Raising a lower bound one operator at a time: 8 electrons in 6 orbitals of the molecule ClC1=C[SiH2]O1 with its Cl–C2 bond stretched to 4.25 Å

The molecule C₂H₃ClOSi (SMILES ClC1=C[SiH2]O1, with its heavy atoms numbered from the left), with its Cl–C2 bond stretched from 1.69 to 4.25 Å. Its heavy atoms lie in the xy plane. Bond lengths in Å: C2–C3 1.34. We keep 8 electrons in 6 localized RHF/6-31G orbitals, and freeze the other 46. Filled in the mean field: 1 = πz(C2–C3), 2 = pz(Cl), 3 = p(Cl), 4 = σ(Cl–C2). Empty: 5 = σ*(Cl–C2), 6 = πz*(C2–C3).

Let a_p and b_p remove an up and a down electron from orbital p, and E_pq = a_p†a_q + b_p†b_q. Then H = Σ h_pq E_pq + ½ Σ (pq|rs) (E_pq E_rs − δ_qr E_ps) is defined by these rounded integrals, with h_pq = h_qp and (pq|rs) = (qp|rs) = (rs|pq). Any others are set to zero. That can drop small repulsion integrals, apart from their mean field, which we add to h. With that and the rounding, this H is only a model of the active space. Energies are in millihartree.
h11 = −1754, h22 = −2703, h33 = −2703, h44 = −2477, h55 = −1710, h66 = −1459, h12 = −1, h16 = −97, h26 = 2, h45 = −302
(11|11) = 459, (11|22) = 109, (11|33) = 109, (11|44) = 172, (11|55) = 378, (11|66) = 462, (22|22) = 516, (22|33) = 459, (22|44) = 378, (22|55) = 176, (22|66) = 112, (33|33) = 516, (33|44) = 378, (33|55) = 176, (33|66) = 112, (44|44) = 371, (44|55) = 250, (44|66) = 182, (55|55) = 477, (55|66) = 413, (66|66) = 490
(14|14) = 4, (15|15) = 12, (16|16) = 140, (23|23) = 28, (24|24) = 21, (25|25) = 4, (34|34) = 21, (35|35) = 4, (45|45) = 96, (46|46) = 5, (56|56) = 17
(11|16) = −5, (11|45) = −95, (22|16) = 12, (22|26) = −2, (22|45) = 111, (33|16) = 12, (33|45) = 111, (44|16) = 30, (44|45) = 65, (55|16) = 88, (55|45) = −109, (66|16) = 21, (66|45) = −107
(14|15) = −4, (14|46) = 3, (14|56) = −5, (15|46) = −5, (15|56) = 10, (16|45) = −35, (24|25) = 10, (34|35) = 10, (46|56) = −6

E₀ is the lowest energy of this finite-basis H for N↑ = 4 up and N↓ = 4 down electrons. Write u_p = a_p†a_p and d_p = b_p†b_p for the occupations. ⟨H⟩ is linear in the moments, the expectation values of normal-ordered products, which make up the reduced density matrices (RDMs). As H is real, we can take the state to be real, so that a product and its adjoint have the same moment. We also average every state over exchanging up and down, so that ⟨d1⟩ = ⟨u1⟩ and so on. Minimizing ⟨H⟩ over all values of the moments that meet a chosen set of necessary conditions is a semidefinite program, and gives a lower bound (the variational 2-RDM method, or bootstrap).

The N-representability conditions that we impose are:
- Sum rules: ⟨(N↑ − 4)X⟩ = ⟨(N↓ − 4)X⟩ = 0, where X is 1, a_p†a_q or b_p†b_q.
- Box bounds: a product of occupations has a moment between 0 and 1, and any other moment is within ±0.5.
- ⟨A†A⟩ ≥ 0 for each single operator A that is a product of one or two creators or annihilators.
- The square O†O has ⟨O†O⟩ ≥ 0 for every real combination O of the operators in a chosen basis, so that their moment matrix ⟨A†B⟩ is positive semidefinite. It has a block for each way of changing N↑ and N↓, up to exchanging them: a†a (with b†b and 1), a†b, aa, ba, a†a†, a†b†, a and a†. Complete blocks give the P (pair), Q (hole pair) and G (particle–hole) conditions.

This H is small enough to diagonalize, so we do that first. To make a trial state, we take the main kets of the exact lowest state, and optimize and round their amplitudes. This trial state, which we don't normalize, gives an upper bound. In its kets, pq creates the singlet pair a_p†b_q† + a_q†b_p†, and pp creates a_p†b_p†.
ψ = 100|11 22 33 44⟩ − 19|22 33 44 66⟩ − 13|11 22 33 55⟩ − 6|11 22 33 45⟩ + 3|16 22 33 45⟩ + 2|22 33 55 66⟩ + |16 22 33 55⟩
Its energy is U ≈ −11182.928, and its correlation energy, counted from its first ket, is 43. The orbitals hold 1.93, 2.00, 2.00, 1.96, 0.04 and 0.07 electrons. By the gap we mean U minus the lower bound, and by a gain or loss a rise or fall of the lower bound. We also solve with complete blocks beforehand, and use that bound and E₀ to judge our progress and decide when to stop.

We start with the operators that come nearest to annihilating ψ, those whose ⟨A†A⟩ in ψ is under 0.7 times its average over all states with this number and spin:
Block a†a: all but the constant, u1, u2, u3, u4, a5†a1, a5†a2, a5†a3, a5†a4, a6†a1, a6†a2, a6†a3, a6†a4, d1, d2, d3, d4, b5†b1, b5†b2, b5†b3, b5†b4, b6†b1, b6†b2, b6†b3 and b6†b4
Block a†b: all but a5†b1, a5†b2, a5†b3, a5†b4, a6†b1, a6†b2, a6†b3 and a6†b4
Block aa: all but a2a1, a3a1, a4a1, a3a2, a4a2 and a4a3
Block ba: all but b1a1, b2a1, b3a1, b4a1, b1a2, b2a2, b3a2, b4a2, b1a3, b2a3, b3a3, b4a3, b1a4, b2a4, b3a4 and b4a4
Block a†a†: all but a5†a6†
Block a†b†: all but a5†b5†, a5†b6†, a6†b5† and a6†b6†
Block a: a5, a6
Block a†: all but a5† and a6†
The bound is then −11549.

At each step we look for single operators or small groups that would rule out the current minimizer, and shortlist them, mainly by cheap estimates that use ψ. We try each candidate by solving again, and keep the one that raises the bound most per operator. Those that we show or work through are picked afterwards: the winner, and a sample that favours large gains and violations. Choices are made before rounding, and ties or very near ties are broken arbitrarily. Gains, losses and computed bounds follow from the rounded gaps, so a very small gain or loss shows as zero. Moments, matrix entries, weights and other diagnostics are each rounded from unrounded values, so they can disagree in the last digits, or show as zero when small. Numbers are computed in floating point unless they are called proved. Proved bounds are rounded outwards, and the windows between them come from the printed numbers, as do percentages. By the minimizer we mean the optimal moments, taken near their analytic centre if they aren't unique.

The dual solution is a certificate: it writes ⟨H⟩ as the bound plus nonnegative terms, such as weighted squares. A term's slack is its value in ψ, so the slacks add up to the gap and show where the bound, or ψ, falls short. In a tight certificate, an operator's square can therefore have a large weight only if the operator nearly annihilates ψ. A certificate's split into squares isn't unique, so squares that we quote in different places can come from different splits.

Step 1. The gap is 366. We try 28 candidates, and show 12.
Slack in each block or other part of the certificate, leaving out any that rounds to zero: box bounds 330, single operators 9, a†a 14, a†b 2, aa 1, ba 2, a†a† 1, a†b† 7.
(a) The minimizer has ⟨a1†a4†a6a5⟩ = −0.5 (−0.03 in ψ; coefficient 120 in ⟨H⟩, counting every term with this moment), ⟨a1†b4†b5a6⟩ = 0.5 (0.03 in ψ; coefficient −140 in ⟨H⟩), ⟨u1⟩ = 1, ⟨u5⟩ = 0, ⟨u1u6⟩ = 0, ⟨u4u5⟩ = 0 and ⟨a4†b5†b4a5⟩ = 0. For O = a4†a5 + b4†b5 − 0.7 a6†a1,
⟨O†O⟩ = 2[⟨u5⟩ − ⟨u4u5⟩] + 0.49[⟨u1⟩ − ⟨u1u6⟩] + 2⟨a4†b5†b4a5⟩ + 1.4⟨a1†a4†a6a5⟩ − 1.4⟨a1†b4†b5a6⟩ = 0.00 + 0.49 + 0.00 − 0.70 − 0.70 = −0.91, against 0.45 in ψ.
Adding a6†a1 would constrain ⟨a1†b1†b6a6⟩, ⟨a1†b4†b5a6⟩, ⟨a1†a4†a6a5⟩ and ⟨a1†a6⟩, whose box-bound terms have slack 89 + 66 + 57 + 1 = 213. It gains 229.
(b) The minimizer has ⟨a1†b1†b5a5⟩ = −0.5 (0.00 in ψ; coefficient 24 in ⟨H⟩), ⟨u1d1⟩ = 1 and ⟨u5d5⟩ = 0. For O = a1†b1† + 0.4 a5†b5†,
⟨O†O⟩ = [1 − 2⟨u1⟩ + ⟨u1d1⟩] + 0.16[1 − 2⟨u5⟩ + ⟨u5d5⟩] + 0.8⟨a1†b1†b5a5⟩ = 0.00 + 0.16 − 0.40 = −0.24, against 0.19 in ψ.
Adding a5†b5† would constrain ⟨a4†b4†b5a5⟩, ⟨a1†b1†b5a5⟩, ⟨a2†b2†b5a5⟩ and ⟨a3†b3†b5a5⟩, whose box-bound terms have slack 72 + 12 + 4 + 4 = 92. It gains 104.
(c) The minimizer has ⟨a1†b4†b6a5⟩ = 0.5 (0.00 in ψ; coefficient −20 in ⟨H⟩), ⟨u4⟩ = 1, ⟨u6⟩ = 0, ⟨u1d4⟩ = 1, ⟨u5d6⟩ = 0 and ⟨a1†b4†b1a4⟩ = 0. For O = a1†b4† + a4†b1† − 0.7 a5†b6†,
⟨O†O⟩ = 2[1 − ⟨u1⟩ − ⟨u4⟩ + ⟨u1d4⟩] + 0.49[1 − ⟨u5⟩ − ⟨u6⟩ + ⟨u5d6⟩] + 2⟨a1†b4†b1a4⟩ − 1.4⟨a1†b4†b6a5⟩ − 1.4⟨a1†b4†b5a6⟩ = 0.00 + 0.49 + 0.00 − 0.70 − 0.70 = −0.91, against 0.43 in ψ.
Adding a5†b6† would constrain ⟨a1†b4†b5a6⟩, ⟨a1†b4†b6a5⟩ and ⟨a1†a6⟩, whose box-bound terms have slack 66 + 10 + 1 = 77. It gains 80.
Gains from other candidates: a5†a1 → 78; a5†a4 → 197; b5†b4 → 197; b6†b1 → 229; a5†b1 → 83; a6†b1 → 126; b1a1 → 123; b4a1 → 80; b1a4 → 80.
We keep a6†a1, which moves an electron from πz(C2–C3) to πz*(C2–C3). To see why b1†b6 and a6†a1 go together, note that b1†b6|22 33 44 66⟩ = a6†a1|11 22 33 44⟩. These kets have amplitudes −19 and 100 in ψ, so they cancel in b1†b6 + 0.19 a6†a1. Its square averages to 0.0021 in ψ, against 0.036 for b1†b6 alone. The new certificate has a6†a1 in the square of b1†b6 − 0.5 b4†b5 − 0.43 a4†a5 + 0.34 a6†a1 + …, with weight 414, and its cross terms with a6†a1 supply all of the coefficient 280 of ⟨a1†b1†b6a6⟩ in ⟨H⟩.

Step 2. The gap is 137.4. We try 30 candidates, and show 13.
Slack by part: box bounds 109, a†a 20, ba 3, a†b† 5.
(a) The minimizer has ⟨a1†b4†b6a5⟩ = 0.5 (0.00 in ψ; coefficient −20 in ⟨H⟩), ⟨u1⟩ = 0.96, ⟨u5⟩ = 0.04, ⟨u1d6⟩ = 0.03 and ⟨u4d5⟩ = 0.02. For O = a4†b5 + 0.4 a6†b1,
⟨O†O⟩ = [⟨u5⟩ − ⟨u4d5⟩] + 0.16[⟨u1⟩ − ⟨u1d6⟩] − 0.8⟨a1†b4†b6a5⟩ = 0.02 + 0.15 − 0.40 = −0.23, against 0.17 in ψ.
Adding a6†b1 would constrain ⟨a1†b4†b6a5⟩, whose box-bound term has slack 10. It gains 10.8.
(b) The minimizer has ⟨a2†b2†b5a5⟩ = −0.5 (0.00 in ψ; coefficient 8 in ⟨H⟩), ⟨a3†b3†b5a5⟩ = −0.5 (0.00 in ψ; coefficient 8 in ⟨H⟩), ⟨u2⟩ = 1, ⟨u3⟩ = 1, ⟨u2d2⟩ = 1, ⟨u3d3⟩ = 1, ⟨u5d5⟩ = 0.00 and ⟨a2†b2†b3a3⟩ = 0. For O = a2†b2† + a3†b3† + 0.8 a5†b5†,
⟨O†O⟩ = [1 − 2⟨u2⟩ + ⟨u2d2⟩] + [1 − 2⟨u3⟩ + ⟨u3d3⟩] + 0.64[1 − 2⟨u5⟩ + ⟨u5d5⟩] + 2⟨a2†b2†b3a3⟩ + 1.6⟨a2†b2†b5a5⟩ + 1.6⟨a3†b3†b5a5⟩ = 0.00 + 0.00 + 0.59 + 0.00 − 0.80 − 0.80 = −1.01, against 0.62 in ψ.
Adding a5†b5† would constrain ⟨a4†b4†b5a5⟩, ⟨a1†b1†b5a5⟩, ⟨a2†b2†b5a5⟩ and ⟨a3†b3†b5a5⟩, whose box-bound terms have slack 72 + 12 + 4 + 4 = 92. It gains 86.7.
Gains from other candidates: a5†a1 → 22.5; a5†a4 → 75.1; a5†a4 and d2 → 76.4; a5†a4 and d3 → 76.4; b5†b1 → 22.5; a5†b3 → 5.1; a5†b4 → 67.2; b1a1 → 13.1; b1a4 → 11.2; b4a4 → 65.8; a5†b6† → 10.4.
We keep a5†b5†, which puts a pair into σ*(Cl–C2). Note that a4†b4†|11 22 33 55⟩ = a5†b5†|11 22 33 44⟩. These kets have amplitudes −13 and 100 in ψ, so they cancel in a4†b4† + 0.13 a5†b5†. Its square averages to 0.00021 in ψ, against 0.016 for a4†b4† alone. The new certificate has a5†b5† in the square of a4†b4† + 0.25 a5†b5† + 0.12 a1†b1† + 0.04 a2†b2† + …, with weight 384, and its cross terms with a5†b5† supply all of the coefficient 192 of ⟨a4†b4†b5a5⟩ in ⟨H⟩.

Step 3. The gap is 50.7. We try 29 candidates, and show 11.
(a) The minimizer has ⟨a1†b4†b6a5⟩ = 0.5 (0.00 in ψ; coefficient −20 in ⟨H⟩), ⟨u1d4⟩ = 0.89 and ⟨u5d6⟩ = 0.04. For O = b5a6 − 0.5 b1a4,
⟨O†O⟩ = ⟨u5d6⟩ + 0.25⟨u1d4⟩ − ⟨a1†b4†b6a5⟩ = 0.04 + 0.22 − 0.50 = −0.24, against 0.24 in ψ.
Adding b1a4 gains 11.7.
(b) The minimizer has ⟨a1†b4†b5a6⟩ = 0.26 (0.03 in ψ; coefficient −140 in ⟨H⟩), ⟨u4⟩ = 0.92, ⟨u6⟩ = 0.048, ⟨u1u6⟩ = 0, ⟨u4u5⟩ = 0, ⟨a1†a4†a6a5⟩ = −0.13 and ⟨a1†b6†b1a6⟩ = −0.021. For O = b1†b6 + 0.6 a1†a6 − 0.4 a5†a4,
⟨O†O⟩ = 1.36[⟨u6⟩ − ⟨u1u6⟩] + 0.16[⟨u4⟩ − ⟨u4u5⟩] + 1.2⟨a1†b6†b1a6⟩ − 0.8⟨a1†b4†b5a6⟩ + 0.48⟨a1†a4†a6a5⟩ = 0.065 + 0.147 − 0.025 − 0.208 − 0.062 = −0.083, against 0.17 in ψ.
Adding a5†a4 gains 17.4.
(c) The minimizer has ⟨a4†b4†b6a6⟩ = −0.5 (0.00 in ψ; coefficient 10 in ⟨H⟩), ⟨u5⟩ = 0.08, ⟨u1u5⟩ = 0.08, ⟨u4u6⟩ = 0.04 and ⟨a1†a6†a5a4⟩ = 0. For O = b1†b5 − b4†b6 − 0.8 a6†a4,
⟨O†O⟩ = [⟨u5⟩ − ⟨u1u5⟩] + [⟨u6⟩ − ⟨u4u6⟩] + 0.64[⟨u4⟩ − ⟨u4u6⟩] + 2⟨a1†a6†a5a4⟩ − 1.6⟨a1†b4†b6a5⟩ + 1.6⟨a4†b4†b6a6⟩ = 0.00 + 0.01 + 0.56 + 0.00 − 0.80 − 0.80 = −1.03, against 0.61 in ψ.
Adding a6†a4 gains 17.3.
Gains from other candidates: u2 → 7.1; d4 → 7.8; b6†b4 → 17.3; a6†b1 → 11.6; b4a1 and b1a4 → 13.5; a5†b6† → 13.9; a6†b5† → 13.9; a6†b6† → 7.9.
We keep a5†a4, which moves an electron from σ(Cl–C2) to σ*(Cl–C2). The new certificate has a5†a4 in the square of b1†b6 + 0.34 a1†a6 + 0.29 d5 − 0.12 a5†a4 + …, with weight 468, and its cross terms with a5†a4 supply −113 of the coefficient −140 of ⟨a1†b4†b5a6⟩ in ⟨H⟩.

Step 4. The gap is 33.3. We try 26 candidates, and show 13.
Slack by part: box bounds 15.0, a†a 10.5, a†b 3.9, ba 0.7, a†b† 3.2.
(a) The minimizer has ⟨a1†b4†b6a5⟩ = 0.5 (0.00 in ψ; coefficient −20 in ⟨H⟩), ⟨a4†b4†b6a6⟩ = −0.5 (0.00 in ψ; coefficient 10 in ⟨H⟩), ⟨u4⟩ = 0.96, ⟨u5⟩ = 0.04, ⟨u6⟩ = 0.05, ⟨u1u5⟩ = 0.03, ⟨u4u6⟩ = 0.05 and ⟨a1†a6†a5a4⟩ = 0. For O = b1†b5 − b4†b6 − 0.8 a6†a4,
⟨O†O⟩ = [⟨u5⟩ − ⟨u1u5⟩] + [⟨u6⟩ − ⟨u4u6⟩] + 0.64[⟨u4⟩ − ⟨u4u6⟩] + 2⟨a1†a6†a5a4⟩ − 1.6⟨a1†b4†b6a5⟩ + 1.6⟨a4†b4†b6a6⟩ = 0.01 + 0.00 + 0.58 + 0.00 − 0.80 − 0.80 = −1.01, against 0.61 in ψ.
Adding a6†a4 would constrain ⟨a1†b4†b6a5⟩ and ⟨a4†b4†b6a6⟩, whose box-bound terms have slack 10.0 + 5.0 = 15.0. It gains 15.0.
(b) The minimizer has ⟨u1⟩ = 0.95. For O = a4†a6 − 0.4 b5†b1,
⟨O†O⟩ = [⟨u6⟩ − ⟨u4u6⟩] + 0.16[⟨u1⟩ − ⟨u1u5⟩] − 0.8⟨a1†b4†b6a5⟩ = 0.00 + 0.15 − 0.40 = −0.25, against 0.15 in ψ.
Adding b5†b1 would constrain ⟨a1†b4†b6a5⟩, whose box-bound term has slack 10.0. It gains 12.0.
(c) The minimizer has ⟨u6d6⟩ = 0.010 (0.034 in ψ), ⟨a1†b1†b6a6⟩ = −0.203 (−0.181 in ψ; coefficient 280 in ⟨H⟩) and ⟨u1d1⟩ = 0.93. For O = b6a6 + 0.2 b1a1,
⟨O†O⟩ = ⟨u6d6⟩ + 0.04⟨u1d1⟩ + 0.4⟨a1†b1†b6a6⟩ = 0.010 + 0.037 − 0.081 = −0.034, against 0.0004 in ψ.
Adding b1a1 gains 2.6.
Gains from other candidates: the constant → 1.4; a5†a1 → 12.0; d4 → 1.6; b6†b4 → 15.0; a6†b1 → 10.7; a6†b4 → 4.9; b1a4 → 8.3; a5†a6† → 1.9; a5†b6† → 9.0; a6†b5† → 9.0.
We keep a6†a4, which moves an electron from σ(Cl–C2) to πz*(C2–C3).

If a square averages to −v at the minimizer, forcing it up to zero should raise the bound by about kv²/2, where k is its stiffness. A new operator often gains more than that, since it allows other squares too. One extra solve gives the stiffness of every square: 1/k = gᵀ(∇²Φ)⁻¹g, where g is the gradient of that average with respect to the independent moments, and Φ = −μ Σ log det is the interior-point solver's barrier, summed over the blocks and scalar inequalities, at the central path's point with μ = gap/200. These estimates can be a poor guide, so we leave them out at steps where box bounds account for much of the gap.

Step 5. The gap is 18.30. We try 30 candidates, and show 8.
Slack by part: a†a 11.6, a†b 2.9, ba 0.9, a†b† 2.9.
Terms with most slack, taking at most one from each block: the square of b1†b6 + 0.26 d5 + 0.26 a6†a1 + 0.23 a1†a6 + … with weight 538 has 6.0; the square of a4†b4† + 0.37 a1†b1† + 0.23 a5†b5† − 0.15 a4†b5† + … with weight 187 has 2.4.
(a) The minimizer has ⟨a1†b4†b6a5⟩ = 0.12 (0.00 in ψ; coefficient −20 in ⟨H⟩), ⟨u1d6⟩ = 0.029 (0.002 in ψ), ⟨a1†b1†b6a6⟩ = −0.210 (−0.181 in ψ; coefficient 280 in ⟨H⟩), ⟨u1⟩ = 0.95, ⟨u5⟩ = 0.04, ⟨u6⟩ = 0.053, ⟨u4d5⟩ = 0.01 and ⟨a1†b5†b6a4⟩ = −0.003. For O = a1†b6 − 0.6 a4†b5 − 0.3 a6†b1,
⟨O†O⟩ = [⟨u6⟩ − ⟨u1d6⟩] + 0.36[⟨u5⟩ − ⟨u4d5⟩] + 0.09[⟨u1⟩ − ⟨u1d6⟩] + 1.2⟨a1†b5†b6a4⟩ + 0.6⟨a1†b1†b6a6⟩ − 0.36⟨a1†b4†b6a5⟩ = 0.024 + 0.011 + 0.083 − 0.004 − 0.126 − 0.043 = −0.055, against 0.018 in ψ.
Adding a6†b1 would give the enlarged matrix the lowest eigenvalue −0.042, whose eigenvector's square has stiffness 2600, which suggests a gain of 2.3. It gains 3.27.
(b) The minimizer has ⟨a1†a4†a6a5⟩ = −0.13 (−0.03 in ψ; coefficient 120 in ⟨H⟩). For A = a1†a6, B = b4†b5, C = a5†a4 and D = b6†b1,
⟨A†A⟩ = ⟨u6⟩ − ⟨u1u6⟩ = 0.053
⟨A†B⟩ = ⟨a1†b5†b4a6⟩ = −0.022, ⟨B†B⟩ = ⟨u5⟩ − ⟨u4u5⟩ = 0.037
⟨A†C⟩ = −⟨a1†a4†a6a5⟩ = 0.127, ⟨B†C⟩ = ⟨a4†b4†b5a5⟩ = −0.166, ⟨C†C⟩ = ⟨u4⟩ − ⟨u4u5⟩ = 0.96
⟨A†D⟩ = ⟨a1†b1†b6a6⟩ = −0.210, ⟨B†D⟩ = −⟨a1†a4†a6a5⟩ = 0.127, ⟨C†D⟩ = ⟨a1†b5†b4a6⟩ = −0.02, ⟨D†D⟩ = ⟨u1⟩ − ⟨u1u6⟩ = 0.95
So O = A − B − 0.3C + 0.3D has ⟨O†O⟩ = −0.069, against 0.034 in ψ.
Adding b6†b1 would give eigenvalue −0.035 and stiffness 13000, so we expect 8.0. It gains 7.36.
Gains from other candidates: d4 → 1.03; b5†b4 → 5.93; a5†b4 → 1.62; b1a1 → 2.82; a5†b6† and a6†b5† → 1.41; a6†b6† → 3.42.
We keep b6†b1, which moves an electron from πz(C2–C3) to πz*(C2–C3). Note that a1†a6|22 33 44 66⟩ = b6†b1|11 22 33 44⟩. These kets have amplitudes −19 and 100 in ψ, so they cancel in a1†a6 + 0.19 b6†b1. Its square averages to 0.0021 in ψ, against 0.036 for a1†a6 alone. The new certificate has b6†b1 in the square of a1†a6 − 0.48 b4†b5 + 0.46 b1†b6 + 0.22 b6†b1 + …, with weight 280, and its cross terms with b6†b1 supply 124 of the coefficient 280 of ⟨a1†b1†b6a6⟩ in ⟨H⟩.

Step 6. The gap is 10.94. We try 27 candidates, and show 10.
Terms with most slack: the square of a1†b1† + 0.89 a4†b4† − 0.83 a4†b5† − 0.83 a5†b4† + … with weight 35 has 2.6; the square of b1†b6 + 0.75 a1†a6 − 0.73 b4†b5 + 0.35 d5 + … with weight 226 has 2.1.
(a) The minimizer has ⟨a1†b4†b6a5⟩ = 0.09 (0.00 in ψ; coefficient −20 in ⟨H⟩), ⟨u1d6⟩ = 0.022 (0.002 in ψ), ⟨a1†b1†b6a6⟩ = −0.202 (−0.181 in ψ; coefficient 280 in ⟨H⟩), ⟨u1⟩ = 0.95, ⟨u5⟩ = 0.03, ⟨u6⟩ = 0.048, ⟨u4d5⟩ = 0.01 and ⟨a1†b5†b6a4⟩ = −0.005. For O = a1†b6 − 0.6 a4†b5 − 0.3 a6†b1,
⟨O†O⟩ = [⟨u6⟩ − ⟨u1d6⟩] + 0.36[⟨u5⟩ − ⟨u4d5⟩] + 0.09[⟨u1⟩ − ⟨u1d6⟩] + 1.2⟨a1†b5†b6a4⟩ + 0.6⟨a1†b1†b6a6⟩ − 0.36⟨a1†b4†b6a5⟩ = 0.026 + 0.007 + 0.084 − 0.006 − 0.121 − 0.032 = −0.042, against 0.018 in ψ.
Adding a6†b1 would give eigenvalue −0.034 and stiffness 2700, so we expect 1.6. It gains 2.06.
(b) The minimizer has ⟨u6d6⟩ = 0.014 (0.034 in ψ) and ⟨u1d1⟩ = 0.93. For O = b6a6 + 0.2 b1a1,
⟨O†O⟩ = ⟨u6d6⟩ + 0.04⟨u1d1⟩ + 0.4⟨a1†b1†b6a6⟩ = 0.014 + 0.037 − 0.081 = −0.030, against 0.0004 in ψ.
Adding b1a1 would give eigenvalue −0.041 and stiffness 2700, so we expect 2.3. It gains 2.02.
(c) The minimizer has ⟨u1d1⟩ = 0.933 (0.962 in ψ) and ⟨a1†b1†b5a5⟩ = −0.10 (0.00 in ψ; coefficient 24 in ⟨H⟩). For A = a1†b1†, B = a6†b6† and C = a5†b5†,
⟨A†A⟩ = 1 − 2⟨u1⟩ + ⟨u1d1⟩ = 0.029
⟨A†B⟩ = ⟨a1†b1†b6a6⟩ = −0.202, ⟨B†B⟩ = 1 − 2⟨u6⟩ + ⟨u6d6⟩ = 0.92
⟨A†C⟩ = ⟨a1†b1†b5a5⟩ = −0.10, ⟨B†C⟩ = ⟨a5†b5†b6a6⟩ = 0.00, ⟨C†C⟩ = 1 − 2⟨u5⟩ + ⟨u5d5⟩ = 0.94
So O = A + 0.2B + 0.1C has ⟨O†O⟩ = −0.026, against 0.010 in ψ.
Adding a6†b6† would give eigenvalue −0.035 and stiffness 3300, so we expect 2.0. It gains 2.95.
Gains from other candidates: u1 → 1.21; u2 → 1.23; u3 → 1.23; a5†a1 → 1.59; d4 → 1.64; b5†b4 → 0.31; a5†b4 and a6†b1 → 2.64.
We keep a6†b6†, which puts a pair into πz*(C2–C3). Note that a1†b1†|22 33 44 66⟩ = a6†b6†|11 22 33 44⟩. These kets have amplitudes −19 and 100 in ψ, so they cancel in a1†b1† + 0.19 a6†b6†. Its square averages to 0.00026 in ψ, against 0.034 for a1†b1† alone. The new certificate has a6†b6† in the square of a1†b1† + 0.2 a6†b6† + 0.16 a4†b4† − 0.11 a4†b5† + …, with weight 179, and its cross terms with a6†b6† supply 71 of the coefficient 280 of ⟨a1†b1†b6a6⟩ in ⟨H⟩.

Step 7. The gap is 7.99. We try 30 candidates, and show 10.
Terms with most slack: the square of b4†b5 − 0.9 b1†b6 − 0.71 a1†a6 − 0.3 d5 + … with weight 173 has 2.2; the square of a1†b1† − 0.91 a4†b5† − 0.91 a5†b4† + 0.2 a5†b5† + … with weight 61 has 0.9.
(a) The minimizer has ⟨a4†b4†b5a5⟩ = −0.146 (−0.126 in ψ; coefficient 192 in ⟨H⟩) and ⟨a4†a5⟩ = −0.078 (−0.048 in ψ; coefficient −1208 in ⟨H⟩). For A = b4†b5, B = a5†a4, C = d4 and D = a6†a1,
⟨A†A⟩ = ⟨u5⟩ − ⟨u4u5⟩ = 0.0322
⟨A†B⟩ = ⟨a4†b4†b5a5⟩ = −0.1459, ⟨B†B⟩ = ⟨u4⟩ − ⟨u4u5⟩ = 0.968
⟨A†C⟩ = ⟨a4†a5⟩ = −0.078, ⟨B†C⟩ = ⟨d4a4†a5⟩ = −0.091, ⟨C†C⟩ = ⟨u4⟩ = 0.97
⟨A†D⟩ = ⟨a1†b4†b5a6⟩ = 0.066, ⟨B†D⟩ = −⟨a1†a5†a6a4⟩ = −0.02, ⟨C†D⟩ = ⟨d4a1†a6⟩ = 0.03, ⟨D†D⟩ = ⟨u1⟩ − ⟨u1u6⟩ = 0.96
So O = A + 0.16B + 0.1C − 0.07D has ⟨O†O⟩ = −0.0030, against 0.0056 in ψ.
Adding d4 would give eigenvalue −0.017 and stiffness 8200, so we expect 1.2. It gains 2.29.
(b) The minimizer has ⟨a1†b4†b6a5⟩ = 0.090 (0.00 in ψ; coefficient −20 in ⟨H⟩), ⟨u4d5⟩ = 0.012 (0.005 in ψ), ⟨a4†b4†b5a5⟩ = −0.146 (−0.126 in ψ; coefficient 192 in ⟨H⟩), ⟨u1⟩ = 0.96, ⟨u4⟩ = 0.97, ⟨u5⟩ = 0.032, ⟨u1d6⟩ = 0.01 and ⟨a1†b5†b6a4⟩ = 0.00. For O = a4†b5 − 0.15 a5†b4 + 0.1 a6†b1,
⟨O†O⟩ = [⟨u5⟩ − ⟨u4d5⟩] + 0.0225[⟨u4⟩ − ⟨u4d5⟩] + 0.01[⟨u1⟩ − ⟨u1d6⟩] + 0.3⟨a4†b4†b5a5⟩ − 0.2⟨a1†b4†b6a5⟩ + 0.03⟨a1†b5†b6a4⟩ = 0.0200 + 0.0216 + 0.0095 − 0.0438 − 0.0180 + 0.0000 = −0.0107, against 0.010 in ψ.
Adding a5†b4 and a6†b1 would give eigenvalue −0.043 and stiffness 1700, so we expect 1.6. They gain 1.68, and separately they gain 0.78 and 0.75.
Gains from other candidates: u3 → 2.04; d1 → 1.79; d2 → 2.04; d3 → 2.04; b5†b4 → 0.17; b4a4 → 1.72; a5†b6† → 0.63; a6†b5† → 0.63.
We keep d4, which counts the down electrons in σ(Cl–C2). The new certificate has d4 in the square of b4†b5 − 0.39 b1†b6 + 0.17 a4†a5 + 0.08 d4 + …, with weight 249.

Step 8. The gap is 5.70. We try 26 candidates, and show 12.
Slack by part: a†a 4.1, a†b 0.4, ba 0.6, a†b† 0.6.
(a) The minimizer has ⟨u5d6⟩ = 0.0198 (0.001 in ψ), ⟨u2d5⟩ = 0.0286 (0.022 in ψ), ⟨u2⟩ = 1, ⟨u4⟩ = 0.9714, ⟨u5⟩ = 0.0286, ⟨u6⟩ = 0.040, ⟨u2u6⟩ = 0.0402, ⟨u2d4⟩ = 0.9714, ⟨u4u5⟩ = 0 and ⟨u4d6⟩ = 0.0393. For O = d5 − 0.8 u2 + 0.8 d4 − 0.5 u6,
⟨O†O⟩ = ⟨u5⟩ + 0.64⟨u2⟩ + 0.64⟨u4⟩ + 0.25⟨u6⟩ − 1.6⟨u2d5⟩ + 1.6⟨u4u5⟩ − ⟨u5d6⟩ − 1.28⟨u2d4⟩ + 0.8⟨u2u6⟩ − 0.8⟨u4d6⟩ = 1.3003 (diagonal) − 1.3082 (cross terms) = −0.0079, against 0.010 in ψ.
Adding u2 would give eigenvalue −0.0079 and stiffness 21000, so we expect 0.66. It gains 1.37.
(b) The minimizer has ⟨a1†b4†b6a5⟩ = 0.101 (0.00 in ψ; coefficient −20 in ⟨H⟩), ⟨u1⟩ = 0.96, ⟨u1d6⟩ = 0.003, ⟨u4d5⟩ = 0.007, ⟨a1†b5†b6a4⟩ = −0.003 and ⟨a1†b1†b6a6⟩ = −0.187. For O = a1†b6 − 0.8 a4†b5 − 0.3 a6†b1,
⟨O†O⟩ = [⟨u6⟩ − ⟨u1d6⟩] + 0.64[⟨u5⟩ − ⟨u4d5⟩] + 0.09[⟨u1⟩ − ⟨u1d6⟩] + 1.6⟨a1†b5†b6a4⟩ + 0.6⟨a1†b1†b6a6⟩ − 0.48⟨a1†b4†b6a5⟩ = 0.037 + 0.014 + 0.086 − 0.005 − 0.112 − 0.048 = −0.028, against 0.023 in ψ.
Adding a6†b1 would give eigenvalue −0.022 and stiffness 3100, so we expect 0.75. It gains 0.82.
Gains from other candidates: the constant → 1.65; u3 → 1.37; u4 → 0.22; d1 → 1.66; a5†b4 → 0.25; a5†b4 and a6†b1 → 1.20; b1a1 → 1.63; a5†b6† → 0.51; a5†b6† and a6†b5† → 1.05; a6†b5† → 0.51.
We keep d1, which counts the down electrons in πz(C2–C3). Note that d1|11 22 33 44⟩ = d4|11 22 33 44⟩. So this ket of ψ is annihilated by d1 − d4. Its square averages to 0.055 in ψ, against 1.0 for d1 alone. The new certificate has d1 in the square of d4 − 0.93 d1 + 0.72 b4†b5 + 0.66 d5 + …, with weight 90, and its cross terms with d1 supply −120 of the coefficient −364 of ⟨u1a4†a5⟩ in ⟨H⟩.

Step 9. The gap is 4.04. We try 22 candidates, and show 6.
The off-diagonal moments that lower the minimizer's energy most, relative to ψ, are ⟨a1†b4†b5a6⟩ = 0.055 (0.028 in ψ; coefficient −140 in ⟨H⟩), ⟨a1†b4†b6a5⟩ = 0.09 (0.00 in ψ; coefficient −20 in ⟨H⟩) and ⟨d5a1†a6⟩ = −0.0056 (−0.0027 in ψ; coefficient 352 in ⟨H⟩).
add | lowest eigenvector of the enlarged matrix | eigenvalue −v | eigenvector's square in ψ | k | kv²/2 | gain
u1 | 0.7 d1 − 0.5 u1 + 0.3 d6 − 0.2 d4 + … | −0.0018 | 0.00067 | 34000 | 0.06 | 0.06
b5†b4 | 0.6 a4†a5 + 0.6 b4†b5 − 0.3 a1†a6 + 0.1 b5†b4 + … | −0.0034 | 0.0016 | 84000 | 0.49 | 0.47
b6†b4 | 0.7 a1†a5 − 0.7 b1†b5 + 0.2 a6†a5 − 0.1 b6†b4 + … | −0.0047 | 0.011 | 15000 | 0.17 | 0.20
a5†b4, a6†b1 | 0.7 a4†b5 − 0.7 a1†b6 + 0.2 a6†b1 − 0.2 a5†b4 + … | −0.036 | 0.0075 | 1400 | 0.91 | 0.92
a6†b1 | 0.7 a1†b6 − 0.6 a4†b5 − 0.3 a5†b5 − 0.2 a6†b1 + … | −0.017 | 0.0063 | 3500 | 0.51 | 0.60
b1a1 | 0.8 b6a6 + 0.6 b5a5 − 0.2 b5a4 + 0.2 b1a1 + … | −0.013 | 0.0034 | 5500 | 0.46 | 0.49
We keep a6†b1, which moves an electron from πz(C2–C3) to πz*(C2–C3) and flips its spin.

Step 10. The gap is 3.44. We try 22 candidates, and show 6.
Slack by part: a†a 2.45, a†b 0.16, ba 0.28, a†b† 0.55.
Terms with most slack: the square of b4†b5 − 0.74 b1†b6 − 0.69 a1†a6 − 0.19 a6†a1 + … with weight 269 has 0.9; the square of a1†b1† + 0.24 a2†b2† + 0.24 a3†b3† + 0.2 a4†b4† + … with weight 195 has 0.44; the square of b5a5 − 0.8 b5a4 − 0.8 b4a5 + 0.35 b6a1 + … with weight 44 has 0.28.
add | eigenvector | −v | in ψ | k | kv²/2 | gain
a5†a1 | 0.7 b4†b6 − 0.5 b1†b5 − 0.4 a4†a6 − 0.08 a5†a1 + … | −0.0054 | 0.0069 | 12000 | 0.17 | 0.30
b5†b4 | 0.6 a4†a5 + 0.6 b4†b5 − 0.3 a1†a6 + 0.1 b5†b4 + … | −0.0033 | 0.0015 | 79000 | 0.43 | 0.47
a5†b4 | 0.7 a4†b5 − 0.7 a1†b6 + 0.2 a6†b1 − 0.1 a5†b4 + … | −0.0079 | 0.0025 | 9800 | 0.31 | 0.32
b1a1 | 0.7 b6a6 + 0.6 b5a5 − 0.2 b5a4 + 0.2 b1a1 + … | −0.012 | 0.0033 | 6600 | 0.48 | 0.51
b4a1 | 0.7 b6a5 + 0.6 b5a6 + 0.2 b1a5 − 0.07 b4a1 + … | −0.0024 | 0.0041 | 5800 | 0.02 | 0.02
a5†b6†, a6†b5† | 0.7 a1†b4† + 0.7 a4†b1† − 0.08 a5†b6† − 0.08 a6†b5† + … | −0.0088 | 0.0060 | 6700 | 0.26 | 0.27
We keep b1a1, which takes a pair from πz(C2–C3).

Step 11. The gap is 2.925. We try 16 candidates.
Off the diagonal, the energy is lowered most by ⟨a1†b4†b5a6⟩ = 0.049 (0.028 in ψ; coefficient −140 in ⟨H⟩), ⟨a1†b4†b6a5⟩ = 0.05 (0.00 in ψ; coefficient −20 in ⟨H⟩), ⟨d2a4†a5⟩ = −0.0503 (−0.0485 in ψ; coefficient 444 in ⟨H⟩) and ⟨d3a4†a5⟩ = −0.0503 (−0.0485 in ψ; coefficient 444 in ⟨H⟩).
As a check, we then solve for each operator not yet in block a†a, with these gains: the constant → 0.001; u1 → 0.010; u2 → 0.001; u3 → 0.001; u4 → 0.010; a5†a1 → 0.212; a5†a2 → 0.000; a5†a3 → 0.000; a6†a2 → 0.000; a6†a3 → 0.000; d2 → 0.001; d3 → 0.001; b5†b1 → 0.151; b5†b2 → 0.000; b5†b3 → 0.000; b5†b4 → 0.506; b6†b2 → 0.000; b6†b3 → 0.000; b6†b4 → 0.022.
And for each not yet in block a†b: a5†b1 → 0.007; a5†b2 → 0.000; a5†b3 → 0.000; a5†b4 → 0.335; a6†b2 → 0.000; a6†b3 → 0.000; a6†b4 → 0.023.
And for each not yet in block ba: b2a1 → 0.000; b3a1 → 0.000; b4a1 → 0.071; b1a2 → 0.000; b2a2 → 0.000; b3a2 → 0.000; b4a2 → 0.000; b1a3 → 0.000; b2a3 → 0.000; b3a3 → 0.000; b4a3 → 0.000; b1a4 → 0.071; b2a4 → 0.000; b3a4 → 0.000; b4a4 → 0.131.
And for each not yet in block a†b†: a5†b6† → 0.086; a6†b5† → 0.086.
The best of these is also the best of our candidates. We keep b5†b4, which moves an electron from σ(Cl–C2) to σ*(Cl–C2).

Step 12. The gap is 2.419. We try 20 candidates, and show 7.
Slack by part: a†a 1.98, a†b 0.15, ba 0.11, a†b† 0.18.
Terms with most slack: the square of b1†b5 − 0.87 b6†b5 − 0.85 a6†a5 − 0.7 a1†a5 + … with weight 24 has 1.0.
add | eigenvector | −v | in ψ | k | kv²/2 | gain
u1 | 0.6 d4 + 0.5 d5 − 0.4 u6 − 0.4 u1 + … | −0.00015 | 0.000030 | 97000 | 0.001 | 0.004
u4 | 0.6 d1 + 0.5 d6 − 0.4 u4 − 0.4 u5 + … | −0.00015 | 0.000023 | 110000 | 0.001 | 0.004
a5†a1 | 0.6 b4†b6 − 0.6 b1†b5 + 0.3 a4†a1 − 0.07 a5†a1 + … | −0.0025 | 0.0074 | 51000 | 0.16 | 0.186
a5†b4 | 0.7 a4†b5 − 0.7 a1†b6 + 0.2 a1†b1 − 0.1 a5†b4 + … | −0.0073 | 0.0029 | 9400 | 0.25 | 0.246
b4a1, b1a4 | 0.7 b6a5 + 0.7 b5a6 − 0.07 b4a1 − 0.07 b1a4 + … | −0.0064 | 0.0048 | 9200 | 0.19 | 0.225
a5†b6† | 0.8 a1†b4† + 0.5 a4†b1† − 0.2 a6†b4† − 0.07 a5†b6† + … | −0.0021 | 0.0036 | 10000 | 0.022 | 0.044
a5†b6†, a6†b5† | 0.7 a1†b4† + 0.7 a4†b1† − 0.07 a5†b6† − 0.07 a6†b5† + … | −0.0057 | 0.0049 | 7600 | 0.12 | 0.175
We keep a5†b4, which moves an electron from σ(Cl–C2) to σ*(Cl–C2) and flips its spin.

Step 13. The gap is 2.173. We try 21 candidates, and show 6.
add | eigenvector | −v | in ψ | k | kv²/2 | gain
u1 | 0.6 d4 + 0.4 d5 − 0.4 u1 − 0.4 u6 + … | −0.00061 | 0.000055 | 94000 | 0.017 | 0.173
a5†a1 | 0.6 b1†b5 − 0.5 b4†b6 − 0.3 b4†b1 + 0.05 a5†a1 + … | −0.0016 | 0.0066 | 53000 | 0.068 | 0.099
b5†b1, b6†b4 | 0.6 a1†a5 − 0.5 a4†a6 − 0.3 a6†a5 − 0.3 b6†b5 + … | −0.0016 | 0.0075 | 61000 | 0.078 | 0.109
a5†b1 | 0.9 a4†b6 − 0.3 a1†b5 + 0.1 a4†b1 + 0.05 a5†b1 + … | −0.0015 | 0.0012 | 23000 | 0.026 | 0.054
b4a1, b1a4 | 0.7 b6a5 + 0.7 b5a6 + 0.1 b5a1 + 0.1 b1a5 + … | −0.0044 | 0.0033 | 16000 | 0.15 | 0.197
b4a4 | 0.7 b5a5 + 0.6 b6a6 + 0.2 b6a1 + 0.1 b4a4 + … | −0.0025 | 0.00067 | 19000 | 0.059 | 0.112
We keep u1, which counts the up electrons in πz(C2–C3).

With 13 operators added, the bound is −11184.928 and the gap is 2.000. We stop here, because little is left to gain in this way.

To judge what completing one block would gain, we can add up kv²/2 over the negative eigenvectors that it would have at the last minimizer:
block | lowest eigenvalue | Σ kv²/2 | gain
a†a | −0.0019 | 0.10 | 0.097
a†b | −0.0030 | 0.078 | 0.089
aa | 0 | 0 | 0.000
ba | −0.0038 | 0.23 | 0.330
a†a† | 0 | 0 | 0.000
a†b† | −0.0031 | 0.069 | 0.119
Completing every block, which gives all of P, Q and G, would leave a gap of 1.624. Adding the T1 and T2 conditions as well, ⟨O†O + OO†⟩ ≥ 0 for every cubic O, would leave 0.556.

The sum-of-squares certificate for the conditions that we chose, rounded to rational numbers and verified in exact arithmetic, proves E₀ ≥ −11184.929. These are some of its main squares:
weight | operator | slack
338 | a4†a5 − 0.79 u6 − 0.76 u1 + 0.66 d4 + … | 0.31
318 | a4†b5 + 0.46 a5†b5 − 0.1 a5†b4 − 0.05 a4†b4 + … | 0.20
255 | b1†b6 + 0.78 a1†a6 + 0.25 d5 − 0.2 u1 + … | 0.35
140 | a1†b1† + 0.19 a6†b6† + 0.09 a4†b4† − 0.05 a1†b6† + … | 0.17
121 | a4†b4† + 0.23 a4†b5† + 0.23 a5†b4† + 0.1 a5†b5† + … | 0.02
94 | a1†a6 + 0.19 b6†b1 − 0.15 b4†b5 − 0.14 d1 + … | 0.09
Since a4†a5 takes an electron from the nearly empty σ*(Cl–C2), it nearly annihilates ψ, and its square averages to only 0.022 there.

With the trial state, we have proved −11184.929 ≤ E₀ ≤ −11182.928, a window of 2.001, or 4.7% of ψ's correlation energy. Our earlier diagonalization gave E₀ ≈ −11183.433, so the lower bound is off by 1.496 and the upper by 0.505.